Weighted clusters for the spin-1/2 ring-exchange model on the stacked kagome lattice, J = (1, 1), K = 1

Spins 1/2 sit on the infinite stacked kagome lattice (identical layers directly above each other). Its 3D cell has three sites (A1 to A3), and A2(0,1,0) is A2 shifted by (0,1,0) cells. Each cell's nine bonds form two symmetry classes:
class 1, J₁ = 1: A1–A2, A1–A2(0,1,0), A1–A3, A1–A3(−1,1,0), A2–A3, A2–A3(−1,0,0) (in a layer, making sheets)
class 2, J₂ = 1: A1–A1(0,0,1), A2–A2(0,0,1), A3–A3(0,0,1) (between layers, making chains)
H = Σ J Sᵢ·Sⱼ + K Σ R counts each bond once, with K = 1 and ħ = 1. Each cell has a term R on the rings A1–A1(0,0,1)–A2(0,0,1)–A2, A1–A1(0,0,1)–A2(0,1,1)–A2(0,1,0), A1–A1(0,0,1)–A3(−1,1,1)–A3(−1,1,0), A1–A1(0,0,1)–A3(0,0,1)–A3, A2–A2(0,0,1)–A3(−1,0,1)–A3(−1,0,0) and A2–A2(0,0,1)–A3(0,0,1)–A3. It is the cyclic permutation of the four spins plus its inverse. Bound the ground-state energy per site, e.

Bounds are rounded outwards (lower ones down, upper ones up), and a tiny safety margin can shift even round values. Unless stated otherwise, gaps and percentages come from the printed numbers.

Let c₁, c₂ be the means of ⟨S·S⟩ over each class and r that of ⟨R⟩ over the rings. Then e = 2c₁ + c₂ + 2r. One bond has S·S = −3/4, 1/4 at total spin 0, 1, with levels −0.75, 0.25. R lies between −2 and 2. Term by term, e ≥ −3 × 0.75 − 2 × 2 = −6.2500.

Any state bounds e from above. These repeat a unit along the given cell vectors, perhaps with commuting or disjoint gates on top, so that interval arithmetic can evaluate them on the infinite lattice.
optimized unit | repeated by | e ≤
six unentangled spins | (1,0,0) (0,1,0) (0,0,2) | −0.6619
one 15-site cluster | (1,0,1) (1,−1,−2) (0,1,−2) | −1.2489
one 12-site cluster joined by one 4-site, two 3-site and one 2-site gate | (1,0,0) (0,1,0) (0,0,4) | −1.3821

For Anderson's cluster bound, spread one cell's total couplings, 6 for c₁, 3 for c₂ and 6 for r, over the matching terms in a cluster, to make an operator W. Averaged over its symmetry copies, ⟨W⟩ = 3e in the ground state, so e ≥ λ/3 for its lowest eigenvalue λ. The weights can be tuned, and other terms added with weights that cancel over equivalent places, since neither changes that average. These are six of 43 clusters tried with tuned weights, each the best trade-off of bound and simplicity in its size range, except IV, picked as a weaker contrast:
I, a square with two of its 14 neighbours: A1, A2, A2(0,0,1), A1(0,0,1), A3, A3(0,0,1)
II, a square with four of its 14 neighbours: A1, A2, A2(0,0,1), A1(0,0,1), A3, A3(0,0,1), A3(−1,1,0), A3(−1,1,1)
III, a class-1 triangle with eight of its twelve neighbours: A1, A2, A3, A1(0,−1,0), A3(−1,0,0), A2(0,0,1), A2(0,0,−1), A1(0,0,1), A1(0,0,−1), A3(0,0,1), A3(0,0,−1)
IV, a square with six of its 14 neighbours and two further sites: A1, A2, A2(0,0,1), A1(0,0,1), A3, A3(0,0,1), A3(0,0,−1), A3(0,0,2), A1(0,0,−1), A2(0,0,−1), A1(0,0,2), A2(0,0,2)
V, a class-1 triangle with ten of its twelve neighbours: A1, A2, A3, A2(0,0,1), A2(0,0,−1), A1(0,0,1), A1(0,0,−1), A3(0,0,1), A3(0,0,−1), A1(1,−1,0), A3(−1,1,0), A2(1,0,0), A2(0,1,0)
VI, a square with six of its 14 neighbours and six further sites: A1, A2, A2(0,0,1), A1(0,0,1), A3, A3(0,0,1), A3(0,0,−1), A3(0,0,2), A1(0,0,−1), A2(0,0,−1), A1(0,0,2), A2(0,0,2), A2(1,0,0), A1(1,−1,0), A2(1,0,1), A1(1,−1,1)

The table has certified lower bounds on e, with the number of free weights in brackets. The gap is from a row's best bound to the best trial state's energy, relative to 1.8821, that state's depth below the infinite-temperature energy 0.5.
cluster | sites | bonds by class | equal weights | tuned weights | added pair terms | added four-site terms | gap | seconds
I | 6 | 6+3 | −3.2501 | none free | none free | none free | 99% | <0.1
II | 8 | 8+4 | −3.3953 | −3.0221 (9) | −3.0099 (12) | −2.9183 (48) | 82% | 0.2
III | 11 | 12+6 | −2.7050 | −2.5704 (7) | −2.5438 (12) | −2.4511 (100) | 57% | 2
IV | 12 | 12+9 | −2.7625 | −2.6915 (3) | −2.6915 (4) | −2.6882 (34) | 69% | 0.9
V | 13 | 15+6 | −2.7067 | −2.5307 (8) | −2.5063 (18) | not run | 60% | 1
VI | 16 | 18+11 | −2.6211 | −2.3169 (14) | −2.2768 (29) | not run | 48% | 23
On VI, tuned weights close 25% of the gap from −2.6211 and added pair terms 3.2%. The 11 sites of III beat the 12 of IV by 0.2371.

Number the sites of VI from 1 to 16. Each row's terms share its weight evenly.
for | terms | equal weight | mean in a ground state of that W | tuned weight
c₁ | 1–2, 3–4 | 2/3 | −0.221 | −0.596
c₁ | 1–5, 2–5, 3–6, 4–6 | 4/3 | −0.233 | 1.713
c₁ | 5–13, 5–14, 6–15, 6–16 | 4/3 | −0.186 | 5.181
c₁ | 7–9, 7–10, 8–11, 8–12 | 4/3 | −0.240 | −0.732
c₁ | 9–10, 11–12 | 2/3 | −0.265 | −0.167
c₁ | 13–14, 15–16 | 2/3 | −0.250 | 0.601
c₂ | 1–4, 2–3 | 6/11 | −0.152 | −0.17
c₂ | 1–9, 2–10, 3–12, 4–11 | 12/11 | −0.155 | 0.53
c₂ | 5–6 | 3/11 | 0.081 | 1.067
c₂ | 5–7, 6–8 | 6/11 | 0.043 | 1.722
c₂ | 13–15, 14–16 | 6/11 | −0.231 | −0.149
r | 1–4–3–2 | 0.5 | −0.752 | 0.6
r | 4–11–12–3, 9–1–2–10 | 1 | −1.416 | 0.426
r | 1–4–6–5, 2–3–6–5 | 1 | −0.548 | 1.924
r | 3–12–8–6, 4–11–8–6, 9–1–5–7, 10–2–5–7 | 2 | −1.042 | 2.083
r | 13–15–6–5, 14–16–6–5 | 1 | −0.774 | 0.935
r | 14–16–15–13 | 0.5 | −1.925 | 0.032
Equal weights let r be −1.925 on 14–16–15–13 but −0.548 on the equivalent 1–4–6–5. Tuning gives these two terms the weights 0.032 and 0.96, and both means become −0.905 in a mixture of the tuned W's lowest states. For total Sᶻ = 0, 1, 2, 3, 4, W's lowest levels are −6.9506, −6.9506, −6.9506, −6.8912, −6.7341, and no other sector goes below the least of them. With these rounded weights, interval Cholesky factorization proves W ≥ −6.9507, so e ≥ −2.3169.

That optimum still tells apart operators that the lattice makes equivalent. Added terms equalize the sets (a), (b) and (c) in turn, each the best of up to four tried, using eleven of the 15 further free weights.
set | added terms | mean just before its turn | weight
(a) | S·S on 1–3, 2–4 | 0.020 | −0.098
(a) | S·S on 1–6, 2–6, 3–5, 4–5 | 0.001 | −0.413
(a) | S·S on 1–7, 2–7, 3–8, 4–8 | −0.010 | −0.327
(a) | S·S on 1–10, 2–9, 3–11, 4–12 | 0.007 | −0.524
(a) | S·S on 5–9, 5–10, 6–11, 6–12 | 0.046 | 0.779
(a) | S·S on 5–15, 5–16, 6–13, 6–14 | 0.031 | 0.952
(a) | S·S on 7–13, 7–14, 8–15, 8–16 | 0.007 | −0.062
(a) | S·S on 13–16, 14–15 | −0.032 | −0.307
(b) | S·S on 1–11, 2–12, 3–10, 4–9 | −0.122 | −0.951
(b) | S·S on 5–8, 6–7 | −0.039 | 0.951
(c) | S·S on 1–8, 2–8, 3–7, 4–7 | 0.013 | −0.24
(c) | S·S on 1–12, 2–11, 3–9, 4–10 | −0.055 | −0.535
(c) | S·S on 5–11, 5–12, 6–9, 6–10 | 0.034 | 0.21
(c) | S·S on 7–15, 7–16, 8–13, 8–14 | 0.061 | 0.565
The 17 earlier weights are now −0.623, 1.976, 5.254, −0.617, −0.218, 0.228, −0.283, 0.246, 1.358, 1.715, −0.036, 0.573, 0.541, 1.777, 2.099, 0.977, 0.033. With this rounding, W ≥ −6.8368, so e ≥ −2.2790, a gain of 0.0379. With unrounded weights, the three steps bring 32.3%, 32.3% and 35.4% of the gain. The table's −2.2768 comes from a separate certificate, with all 29 free weights tuned to seven decimals.

The best lower bound is the table's entry for VI with added pair terms, whose certificate isn't printed. So −2.2768 ≤ e ≤ −1.3821, which is 0.7202 to 1.6149 below the unentangled state's −0.6619. Diagonalizing 18 sites with periods (1,0,2) (1,−1,−2) (0,1,−2) gives an uncertified −1.8960.
uncertified mean | optimum of cluster VI | best trial state | difference × coefficient in e
c₁ | −0.1793 | −0.1326 | 0.0934
c₂ | −0.1372 | −0.1517 | −0.0145
r | −0.8905 | −0.4826 | 0.8158
The last column adds up to 0.8947, which is cluster VI's gap.

Retuning cluster V, without added terms, at other values of K gives these bounds, beside its uncertified means:
K | e ≥ | c₁ | c₂ | r
0.25 | −1.0454 | −0.19 | −0.20 | −0.94
0.5 | −1.5297 | −0.18 | −0.18 | −0.99
0.75 | −2.0276 | −0.17 | −0.17 | −1.00
1.25 | −3.0362 | −0.17 | −0.17 | −1.01
1.5 | −3.5431 | −0.16 | −0.17 | −1.01
2 | −4.5593 | −0.16 | −0.17 | −1.02
Used as a trial state at another K, the original ground state has energy e + (2r)(K − 1), which can't be below that row's bound. Since e ≤ −1.3821, K = 2 gives r ≥ (−4.5593 + 1.3821)/2 ≥ −1.589 and K = 0.25 gives r ≤ (−1.0454 + 1.3821)/(−1.5) ≤ −0.224.